Grand potential of free fermions on a two-dimensional net with coordination 4 and 5 at T = 1/2

The infinite net has sites A, B, C and D in each cell (r₁,r₂). The bonds are A–B, A–B(1,0), A–C, A–C(0,−1), B–C, B–D, B–D(0,−1), C–D, C–D(1,0) and their translates, where a bare letter means cell 0. Spinless fermions hop with the one-particle matrix h, whose elements are −1 on every bond, at zero chemical potential. With Boltzmann's constant 1, bound W = −T ln 2 − Ω, where Ω is the grand potential per site.

Bounds are rounded outwards (lower ones down, upper ones up), and the gaps between them come from the printed numbers.

Over h's eigenvalues ε, Ω = ⟨ε⟩/2 − T⟨ln 2cosh(ε/2T)⟩. So W is the mean of g(x) = (1/2) ln cosh(√x) over the spectrum of x = h². As a sum of T ln(1 + x/ν²) over Matsubara frequencies ν, g has derivatives of alternating sign. The largest absolute row sum of h is 5, so x ≤ 25.

Summing the squares in a row of hᵏ gives the diagonal of h²ᵏ.
At A and D, h²: 4×1² = 4; h⁴: 4² + 4×2² + 8×1² = 40; h⁶: 4×10² + 8×3² + 4×2² + 12×1² = 500; h⁸: 40² + 4×26² + 6×17² + 2×15² + 2×8² + 4×6² + 18×4² + 6×2² + 4×1² = 7076.
At B and C, h²: 5×1² = 5; h⁴: 5² + 4×2² + 8×1² = 49; h⁶: 4×10² + 9² + 4² + 8×3² + 10×2² + 4×1² = 613; h⁸: 49² + 30² + 3×28² + 4×19² + 2×17² + 2×15² + 2×8² + 6×6² + 16×4² + 7×2² + 4×1² = 8757.

For k = 0, 1, …, the moments mₖ = ⟨xᵏ⟩ begin 1, 9/2, 89/2, 1113/2, 15833/2, 245589/2, 4046045/2, 69537785/2. The means of (25 − x)xᵏ begin 41/2, 68, 556, 5996, 75118, 1046840.

A Gauss, Radau or Lobatto rule replaces the spectrum by a few weighted nodes with the same moments up to order K, fixing none, one or both ends of x's range as nodes. The others are the roots of a polynomial that is orthogonal under the weight which vanishes at those ends. The rule integrates a Hermite interpolant of g, whose remainder has one sign, so rules with a node at 0 give lower bounds and the others upper bounds.
K = 1: Lobatto gives (41/50) g(0) + (9/50) g(25), so W ≥ 0.387.
   Gauss gives g(9/2), so W ≤ 0.722.
K = 2: Radau gives (97/178) g(0) + (81/178) g(89/9), so W ≥ 0.558.
   Radau gives 0.94544 g(136/41) + (97/1778) g(25) ≈ 0.546 + 0.117, so W ≤ 0.663.
K = 3: Lobatto gives 0.48734 g(0) + 0.49434 g(139/17) + (131/7150) g(25) ≈ 0 + 0.536 + 0.039, so W ≥ 0.575.
   Gauss, from the roots of 97x² − 1425x + 2096, gives 0.7501 g(1.658) + 0.2499 g(13.03) ≈ 0.2505 + 0.3645, so W ≤ 0.615.
K = 4: Radau, from the roots of 131x² − 2715x + 10648, gives 0.4001 g(0) + 0.4680 g(5.254) + 0.13194 g(15.472) ≈ 0 + 0.3765 + 0.2138, so W ≥ 0.590.
   Radau, from the roots of 1129x² − 14185x + 16432, gives 0.6892 g(1.291) + 0.30311 g(11.273) + 0.007729 g(25) ≈ 0.1865 + 0.4040 + 0.0166, so W ≤ 0.608.
K = 5: Lobatto, from the roots of 4108x² − 73927x + 242233, gives 0.36705 g(0) + 0.4482 g(4.308) + 0.18112 g(13.688) + 0.0035941 g(25) ≈ 0 + 0.3133 + 0.2723 + 0.0077, so W ≥ 0.5933.
   Gauss, from the roots of 11360x³ − 299413x² + 1863205x − 1382384, gives 0.5940 g(0.8558) + 0.33419 g(8.2356) + 0.07179 g(17.27) ≈ 0.1123 + 0.3642 + 0.1243, so W ≤ 0.6008.
K = 6: Radau, from the roots of 345596x³ − 10615848x² + 87916681x − 164551917, gives 0.29783 g(0) + 0.39553 g(2.642) + 0.25682 g(9.9336) + 0.049819 g(18.14) ≈ 0 + 0.1919 + 0.3159 + 0.0888, so W ≥ 0.5966.
   Radau, from the roots of 2963718x³ − 71619934x² + 404499223x − 266132536, gives 0.5677 g(0.7559) + 0.3335 g(7.437) + 0.09734 g(15.97) + 0.001434 g(25) ≈ 0.0960 + 0.3399 + 0.1608 + 0.0031, so W ≤ 0.5998.

Gaps are relative to the last row's midpoint, W ≈ 0.598, and some odd K are skipped.
K | W ≥ | W ≤ | gap/W
6 | 0.5966 | 0.5998 | 0.54%
7 | 0.5972 | 0.5987 | 0.25%
8 | 0.59779 | 0.59843 | 0.11%
10 | 0.59797 | 0.59812 | 0.025%
12 | 0.598013 | 0.598043 | 0.0050%
14 | 0.5980221 | 0.5980286 | 0.0011%
16 | 0.5980241 | 0.5980256 | 0.00025%
18 | 0.59802456 | 0.59802491 | 5.9×10⁻⁵%
These rules and 20 exact moments took 0.2 s. The high-temperature series begins 9/8 − 89/48 + 371/60 − 269161/10080 ≈ −21.25, with growing terms. Over a range of T, K = 8 gives:
T | W ≥ | W ≤
2 | 0.257069 | 0.257070
1 | 0.428114 | 0.428119
1/2 | 0.59779 | 0.59843
1/4 | 0.7169 | 0.7249
1/8 | 0.782 | 0.806

The derivatives of ½√x tanh(√x/2T) and of √x alternate too. At K = 18, the first gives the energy −0.8135690 ≤ ⟨H − μN⟩ ≤ −0.8135647 per site, hence for the entropy s = (⟨H − μN⟩ − Ω)/T, 0.2620583 ≤ s ≤ 0.2620677. The second gives −0.878 ≤ Ω ≤ −0.865 at T = 0.